Searching for the best lower bound from a fixed number of operators: 4 electrons in 3 orbitals of thionyl imide

Thionyl imide (HNOS, SMILES N=S=O). Bond lengths in Å: N–S 1.52; S–O 1.44. We keep 4 electrons in 3 localized RHF/6-31G orbitals, and freeze the other 28. Filled in the mean field: 1 = sp(S), 2 = π(N–S). Empty: 3 = π*(N–S–O).

Let a_p and b_p remove an up and a down electron from orbital p, and E_pq = a_p†a_q + b_p†b_q. Then H = Σ h_pq E_pq + ½ Σ (pq|rs) (E_pq E_rs − δ_qr E_ps) is defined by these rounded integrals, with h_pq = h_qp and (pq|rs) = (qp|rs) = (rs|pq). Any others are set to zero. That can drop small repulsion integrals, apart from their mean field, which we add to h. With that and the rounding, this H is only a model of the active space. Energies are in millihartree.
h11 = −2055, h22 = −1671, h33 = −1365, h23 = 97
(11|11) = 612, (11|22) = 356, (11|33) = 372, (22|22) = 454, (22|33) = 417, (33|33) = 426
(12|12) = 35, (13|13) = 45, (23|23) = 128
(11|23) = −97, (22|23) = 57, (33|23) = 27
(12|13) = −39

E₀ is the lowest energy of this finite-basis H for 4 electrons with total spin 0. ⟨H⟩ is linear in the moments γ_pq = ⟨E_pq⟩ and Γ(pq|rs) = ⟨E_pq E_rs⟩ − δ_qr γ_ps, the spin-free one- and two-electron reduced density matrices (RDMs). As H is real, we can take the state to be real, with γ_pq = γ_qp and Γ(pq|rs) = Γ(rs|pq) = Γ(qp|sr). Minimizing ⟨H⟩ over all values of the moments that meet a chosen set of necessary conditions is a semidefinite program, and gives a lower bound (the variational 2-RDM method, or bootstrap).

Our operators are the excitations E_pq, the triplet excitations M_pq = √6 b_p†a_q, the singlet pairs S_pq = b_q a_p + b_p a_q, the triplet pairs T_pq = √6 a_q a_p, the hole pairs S† and T†, and c_p = √2 a_p and c†. The square roots only clear fractions. Averaging a state over all directions of its spin leaves γ and Γ unchanged, so we always do so, for trial states too. Then γ and Γ determine the averages of our operators' products. Normal ordering gives
⟨E_pq†E_rs⟩ = δ_pr γ_qs + Γ(qp|rs)
⟨M_pq†M_rs⟩ = 3δ_pr γ_qs − Γ(qp|rs) − 2Γ(qs|rp)
⟨S_pq†S_rs⟩ = Γ(pr|qs) + Γ(ps|qr)
For holes, add 2δ_pq w_rs + 2δ_rs w_pq − δ_ps w_rq − δ_rq w_ps to each Γ(pq|rs), where w = δ − γ.

The N-representability conditions that we impose are:
- Sum rules, two for the number of electrons and one for the total spin: R = Σ γ_pp − 4, R_pq = Σ_r Γ(pq|rr) − 3γ_pq and V_pq = Σ_r Γ(pr|rq) are zero.
- Box bounds: 0 ≤ γ_pp ≤ 2, 0 ≤ Γ(pp|qq) ≤ 4, and any other γ is within ±1 and Γ within ±2.
- ⟨A†A⟩ ≥ 0 for each single operator A above.
- The square O†O has ⟨O†O⟩ ≥ 0 for every real combination O of the operators in a chosen basis, so that their moment matrix ⟨A†B⟩ is positive semidefinite. It has a block for each type of operator, and the constant 1 counts as type E. Complete blocks give the P (S, T), Q (S†, T†) and G (E, M) conditions. With only two holes, Q alone would already be exact.

This H is small enough to diagonalize, so we do that first. To make a trial state, we take the main kets of the exact lowest state, and optimize and round their amplitudes. This trial state, which we don't normalize, gives an upper bound. In its kets, pq creates the singlet pair a_p†b_q† + a_q†b_p†, and pp creates a_p†b_p†.
ψ = 100|11 22⟩ − 19|11 33⟩ − 3|22 33⟩
Its energy is U ≈ −5058.175, and its correlation energy, counted from its first ket, is 26. The orbitals hold 2.00, 1.93 and 0.07 electrons. By the gap we mean U minus the lower bound, and by a gain or loss a rise or fall of the lower bound. We also solve with complete blocks beforehand, and use that bound and E₀ to judge our progress and decide when to stop.

We start with an empty basis. The bound is then −6376.

We may add 6 operators, and want the smallest gap. We first choose them greedily. At each step we look for single operators or small groups that would rule out the current minimizer, and shortlist them, mainly by cheap estimates that use ψ. We try each candidate by solving again, and keep the one that raises the bound most per operator. Those that we show or work through are picked afterwards: the winner, and a sample that favours large gains and violations. Choices are made before rounding, and ties or very near ties are broken arbitrarily. Gains, losses and computed bounds follow from the rounded gaps, so a very small gain or loss shows as zero. Moments, matrix entries, weights and other diagnostics are each rounded from unrounded values, so they can disagree in the last digits, or show as zero when small. Numbers are computed in floating point unless they are called proved. Proved bounds are rounded outwards, and the windows between them come from the printed numbers, as do percentages. By the minimizer we mean the optimal moments, taken near their analytic centre if they aren't unique.

The dual solution is a certificate: it writes ⟨H⟩ as the bound plus nonnegative terms, such as weighted squares. A term's slack is its value in ψ, so the slacks add up to the gap and show where the bound, or ψ, falls short. In a tight certificate, an operator's square can therefore have a large weight only if the operator nearly annihilates ψ. A certificate's split into squares isn't unique, so squares that we quote in different places can come from different splits.

Step 1. The gap is 1318. We try 22 candidates, and show 12.
(a) The minimizer has Γ(12|12) = −2 (0.01 in ψ; coefficient 35 in ⟨H⟩, counting every term with this moment), γ11 = 2, γ22 = 2, Γ(11|22) = 4 and Γ(12|21) = −2. For O = M12 − M21,
⟨O†O⟩ = [3γ22 − 2Γ(11|22) − Γ(12|21)] + [3γ11 − 2Γ(11|22) − Γ(12|21)] + 6Γ(12|12) = 0.00 + 0.00 − 12.00 = −12.00, against 0.3 in ψ.
Adding M12 and M21 would constrain Γ(12|12), whose box-bound term has slack 70. They gain 70.
(b) The minimizer has Γ(12|31) = 2 (0.00 in ψ; coefficient −78 in ⟨H⟩), Γ(11|23) = 2 (0.00 in ψ; coefficient −194 in ⟨H⟩), γ33 = 0, Γ(11|11) = 2, Γ(22|33) = 0 and Γ(23|32) = 0. For O = M11 + M23,
⟨O†O⟩ = [3γ11 − 3Γ(11|11)] + [3γ33 − 2Γ(22|33) − Γ(23|32)] − 2[Γ(11|23) + 2Γ(12|31)] = 0.00 + 0.00 − 12.00 = −12.00, against 0.2 in ψ.
Adding M11 and M23 would constrain Γ(12|31) and Γ(11|23), whose box-bound terms have slack 393 + 259 = 652. They gain 650.
Gains from other candidates: E12 and E13 → 641; E12, E13 and E21 → 859; M11, M22 and M32 → 633; M11 and M32 → 524; M12 and M13 → 650; S12 and S13 → 503; S22, S23 and S33 → 693; S11† and S23† → 156; S12† and S13† → 650; S22† and S33† → 231.
We keep M11 and M23.

Step 2. The gap is 668. We try 22 candidates, and show 11.
Terms with most slack, taking at most one from each block: 128(2 + Γ(23|23)) has 209; 78(2 − Γ(12|13)) has 156; 60(2 − Γ(23|33)) has 120.
(a) The minimizer has Γ(23|23) = −2 (−0.37 in ψ; coefficient 128 in ⟨H⟩), γ22 = 2, γ33 = 0, Γ(22|33) = 0 and Γ(23|32) = 0. For O = M23 − 0.6 M32,
⟨O†O⟩ = [3γ33 − 2Γ(22|33) − Γ(23|32)] + 0.36[3γ22 − 2Γ(22|33) − Γ(23|32)] + 3.6Γ(23|23) = 0.00 + 2.16 − 7.20 = −5.04, against 1.0 in ψ.
Adding M32 would constrain Γ(23|23) and Γ(11|23), whose box-bound terms have slack 209 + 1 = 210. It gains 231.
(b) The minimizer has γ23 = 1 (0.00 in ψ; coefficient 194 in ⟨H⟩), Γ(22|23) = −1 (0.00 in ψ; coefficient 114 in ⟨H⟩) and Γ(22|22) = 2. For O = M22 − M23,
⟨O†O⟩ = [3γ22 − 3Γ(22|22)] + [3γ33 − 2Γ(22|33) − Γ(23|32)] − 2[3γ23 − 3Γ(22|23)] = 0.00 + 0.00 − 12.00 = −12.00, against 0.2 in ψ.
Adding M22 would constrain γ23, whose box-bound term has slack 1. It gains 120.
(c) The minimizer has Γ(23|33) = 2 (0.00 in ψ; coefficient 54 in ⟨H⟩), Γ(12|13) = 2 (0.00 in ψ; coefficient −78 in ⟨H⟩), Γ(13|13) = −2 (−0.06 in ψ; coefficient 45 in ⟨H⟩), Γ(11|11) = 2 and Γ(33|33) = 0. For O = S23 − S33 − 0.7 S11,
⟨O†O⟩ = [Γ(22|33) + Γ(23|32)] + 2Γ(33|33) + 0.98Γ(11|11) − 4Γ(23|33) − 2.8Γ(12|13) + 2.8Γ(13|13) = 0.00 + 0.00 + 1.96 − 8.00 − 5.60 − 5.60 = −17.24, against 1.9 in ψ.
Adding S11, S23 and S33 would constrain Γ(12|13), Γ(23|33) and Γ(13|13), whose box-bound terms have slack 156 + 120 + 87 = 363. They gain 352.
Gains from other candidates: E12 and E31 → 142; E23, E32 and E33 → 330; M12, M13 and M21 → 226; M33 → 120; S11, S22 and S33 → 331; S11†, S22† and S33† → 384; S11† and S23† → 156; S22† and S23† → 120.
We keep M32, which moves an electron from π(N–S) to π*(N–S–O) and flips its spin. To see why M23 and M32 go together, note that M23|11 33⟩ = −M32|11 22⟩. These kets have amplitudes −19 and 100 in ψ, so they cancel in M23 − 0.19 M32. Its square averages to 0 in ψ, against 0.21 for M23 alone. The new certificate has M32 in the square of M23 + 0.73 M11 − 0.2 M32, with weight 109, and its cross terms with M32 supply all of the coefficient 128 of Γ(23|23) in ⟨H⟩.

In tables, O combines the new operators, and perhaps some already in the basis, so that its square has a negative average at the minimizer.

Step 3. The gap is 437. We try 22 candidates, and show 6.
The off-diagonal moments that lower the minimizer's energy most, relative to ψ, are Γ(11|23) = 2 (0.00 in ψ; coefficient −194 in ⟨H⟩), Γ(12|13) = 2 (0.00 in ψ; coefficient −78 in ⟨H⟩), Γ(22|23) = −1 (0.00 in ψ; coefficient 114 in ⟨H⟩) and Γ(13|13) = −2 (−0.06 in ψ; coefficient 45 in ⟨H⟩).
The minimizer has Γ(12|13) = 2 (0.00 in ψ; coefficient −78 in ⟨H⟩) and Γ(13|13) = −2 (−0.06 in ψ; coefficient 45 in ⟨H⟩). For A = S11†, B = S23† and C = S33†,
⟨A†A⟩ = 4 − 4γ11 + 2Γ(11|11) = 0
⟨A†B⟩ = 2Γ(12|13) = 4, ⟨B†B⟩ = 2 − γ22 − γ33 + Γ(22|33) + Γ(23|32) = 0
⟨A†C⟩ = 2Γ(13|13) = −4, ⟨B†C⟩ = −2γ23 + 2Γ(23|33) = 2, ⟨C†C⟩ = 4 − 4γ33 + 2Γ(33|33) = 3.85
So O = A − 0.9B + 0.6C has ⟨O†O⟩ = −13, against 1.3 in ψ.
Adding S11†, S23† and S33† would constrain Γ(12|13), Γ(23|33), Γ(13|13) and γ23, whose box-bound terms have slack 156 + 120 + 87 + 1 = 364. They gain 301.
Other candidates:
add | O | ⟨O†O⟩ | in ψ | gain
M22 | M22 − M23 | −12 | 0.2 | 122
M33 | M23 + M33 | −12 | 0.2 | 122
S11, S23, S33 | S23 − S33 − 0.7 S11 | −17 | 1.9 | 341
S11†, S22† | S11† + S22† | −7.9 | 0.19 | 70
S23†, S33† | S23† − 0.4 S33† | −1.0 | 0.62 | 56
We keep M22, which flips the spin in π(N–S). The new certificate has M22 in the square of M22 + 0.51 M11 − 0.07 M23 + 0.002 M32, with weight 148, and its cross terms with M22 supply 60 of the coefficient 114 of Γ(22|23) in ⟨H⟩.

Step 4. The gap is 315. We try 13 candidates, and show 9.
(a) The minimizer has Γ(12|12) = −2 (0.01 in ψ; coefficient 35 in ⟨H⟩), γ11 = 2, γ22 = 1.93, Γ(11|22) = 3.85 and Γ(12|21) = −1.93. For O = M12 − M21,
⟨O†O⟩ = [3γ22 − 2Γ(11|22) − Γ(12|21)] + [3γ11 − 2Γ(11|22) − Γ(12|21)] + 6Γ(12|12) = 0.02 + 0.23 − 12.00 = −11.75, against 0.3 in ψ.
Adding M12 and M21 would constrain Γ(12|12), whose box-bound term has slack 70. They gain 70, though neither helps alone.
(b) For O = E12 + E21,
⟨O†O⟩ = [γ22 + Γ(12|21)] + [γ11 + Γ(12|21)] + 2Γ(12|12) = 0.00 + 0.07 − 4.00 = −3.93, against 0.09 in ψ.
Adding E12 and E21 would constrain Γ(12|12), whose box-bound term has slack 70. They gain 70.
Gains from other candidates: E13 and E21 → 155; E13 and E31 → 85; M12 and M31 → 149; S11† and S23† → 156; M13 and M21 → 156; S11 and S23 → 147; S11† and S33† → 88.
We keep S11† and S23†. Since S11† puts an electron into the nearly full sp(S), it nearly annihilates ψ, and its square averages to only 0.0035 there. The new certificate has S11† in the square of S11† − 0.06 S23†, with weight 319, and its cross terms with S11† supply all of the coefficient −78 of Γ(12|13) in ⟨H⟩.

With 6 operators added, the bound is −5217.2 and the gap is 159.0.

Later choices can make earlier ones redundant, so we next try swaps. We take out each of the added operators in turn, try up to 20 likely others in its place, and list the best of them. For up to seven rounds we make the best swap, unless it gains very little. After the first round, a table may show only the best swap and a random sample of the others.

Swap 1. The gap is 159.0.
take out | gap without it | put in | gap then
M11 | 811 | M33 | 159.0
M22 | 280.9 | S22† | 91.1
M23 | 529 | S22† | 413
M32 | 392 | S33† | 301
S11† | 315 | – | –
S23† | 315 | S33† | 226.5
Without M22, the minimizer has Γ(12|12) = −2 (0.01 in ψ; coefficient 35 in ⟨H⟩), γ11 = 2, γ22 = 1.93, Γ(11|11) = 2 and Γ(22|22) = 1.93. For O = S11† + S22†,
⟨O†O⟩ = [4 − 4γ11 + 2Γ(11|11)] + [4 − 4γ22 + 2Γ(22|22)] + 4Γ(12|12) = 0.00 + 0.14 − 8.00 = −7.86, against 0.19 in ψ.
We swap M22 for S22†.

Swap 2. The gap is 91.1.
Slack in each block or other part of the certificate, leaving out any that rounds to zero: box bounds 89, S† 2.
take out | gap without it | put in | gap then
M11 | 741 | M33 | 146.6
M23 | 414 | S33† | 85.8
M32 | 322 | S33† | 4.08
S11† | 317 | M22 | 315
S23† | 367 | M22 | 245.1
Without M32, the minimizer has Γ(13|13) = −2 (−0.06 in ψ; coefficient 45 in ⟨H⟩), γ11 = 2, γ33 = 0, Γ(11|11) = 2 and Γ(33|33) = 0. For O = S11† + 0.6 S33†,
⟨O†O⟩ = [4 − 4γ11 + 2Γ(11|11)] + 0.36[4 − 4γ33 + 2Γ(33|33)] + 2.4Γ(13|13) = 0.00 + 1.44 − 4.80 = −3.36, against 1.3 in ψ.
We swap M32 for S33†.

Swap 3. The gap is 4.08.
Slack by part: M 3.30, S† 0.78.
take out | gap without it | put in | gap then
M11 | 342 | M33 | 53.3
M23 | 342 | M32 | 85.8
S11† | 319 | M32 | 315
S22† | 367 | M32 | 136.0
S23† | 284.0 | M22 | 162.0
S33† | 322 | M32 | 91.1
These swaps would gain very little, if anything, so we stop.

A greedy search favours the blocks that it has already opened. So for each block that lacks more than 3 operators at the start, we also try filling it first, and using the others only once it stops gaining. In both stages we undo any last steps that gain little per operator. These are the operators picked, with the gap after each:
Block E first: E12 and E13 → 677; E31 → 446; E23 and E32 → 234.0; E33 → 128.8.
Block M first: M11 and M23 → 668; M32 → 437; M22 → 315; M13 and M21 → 159.4.
Block S first: S12 and S13 → 815; S11, S22 and S33 → 501; S23 → 159.3.
Block S† first: S12† and S13† → 668; S11†, S22† and S33† → 278.0; S23† → 0.075.
We also try a beam search, with a tighter shortlist. It extends each basis by only its most promising candidates, and keeps the best four such bases of each size, counting those with equal gaps as one. It picks these, with the gap after each: M11 and M23 → 668; S11, S22, S23 and S33 → 76.4.

We can also work downwards, by completing blocks and then repeatedly dropping the new operators that the certificate needs least, until few enough are left:
blocks completed | new operators | gap with them all | left after pruning | gap
E | 10 | 17.69 | E12, E13, E22, E23, E31, E32 | 210.4
M | 9 | 1.742 | M12, M13, M21, M23, M31, M32 | 124.1
all | 43 | 0.075 | S11†, S12†, S13†, S22†, S23†, S33† | 0.075

The best choice that we kept is S11†, S12†, S13†, S22†, S23† and S33†, with a gap of 0.075 against the greedy 159.0. It has 2 operators in common with the greedy choice.

Completing every block, which gives all of P, Q and G, would leave a gap of 0.075. Adding the T1 and T2 conditions as well, ⟨O†O + OO†⟩ ≥ 0 for every cubic O, would leave 0.075.

For a proof in whole numbers, we take the conditions that we chose, and leave out operators or split blocks wherever that loses little. We then search for whole numbers near their sum-of-squares certificate for 40⟨H⟩, by lattice reduction and simulated annealing, having found nothing good enough for 10⟨H⟩ or 20⟨H⟩. Each Gram matrix Z below is given by its lower triangle. It is positive semidefinite, since in Gaussian elimination every pivot is positive, and so Σ Z_AB ⟨A†B⟩ ≥ 0.

S11†: 12688
S23†: −780 8878
S22†: 350 620 6538
S33†: 450 20 1280 263
Pivots: 12688, 8830, 6482, 0.24

S12†: 16386
S13†: −3240 10916
Pivots: 16386, 10275

Sum rules: −12970 R − 2964 R11 + 818 R22 − 1280 R23 + 6928 R33 − 10172 V11 − 4814 V22 + 3360 V23 + 1056 V33
Subtract the averages of all these from 40⟨H⟩. For example, these coefficients of 40⟨H⟩ split as follows:
γ23: 7760 = 3920 (S†) + 3840 (sum rules)
Γ(11|23): −7760 = −6480 (S†) − 1280 (sum rules)
Γ(12|12): 1400 = 1400 (S†)
Γ(12|13): −3120 = −3120 (S†)
Γ(12|21): 1400 = 16386 (S†) − 14986 (sum rules)
Γ(12|31): −3120 = −6480 (S†) + 3360 (sum rules)
Γ(13|13): 1800 = 1800 (S†)
Γ(13|31): 1800 = 10916 (S†) − 9116 (sum rules)
Γ(23|23): 5120 = 5120 (S†)
Γ(23|32): 5120 = 8878 (S†) − 3758 (sum rules)
The remainder is −202196 − 68γ11 + 56Γ(22|33) + 10Γ(33|33), which by the box bounds is at least −202332.
So E₀ ≥ −202332/40. The computed bound was −5058.250, so this shorter proof gives up 0.050.

With the trial state, we have proved −5058.300 ≤ E₀ ≤ −5058.174, a window of 0.126, or 0.48% of ψ's correlation energy. Our earlier diagonalization gave E₀ ≈ −5058.250, so the lower bound is off by 0.050 and the upper by 0.076.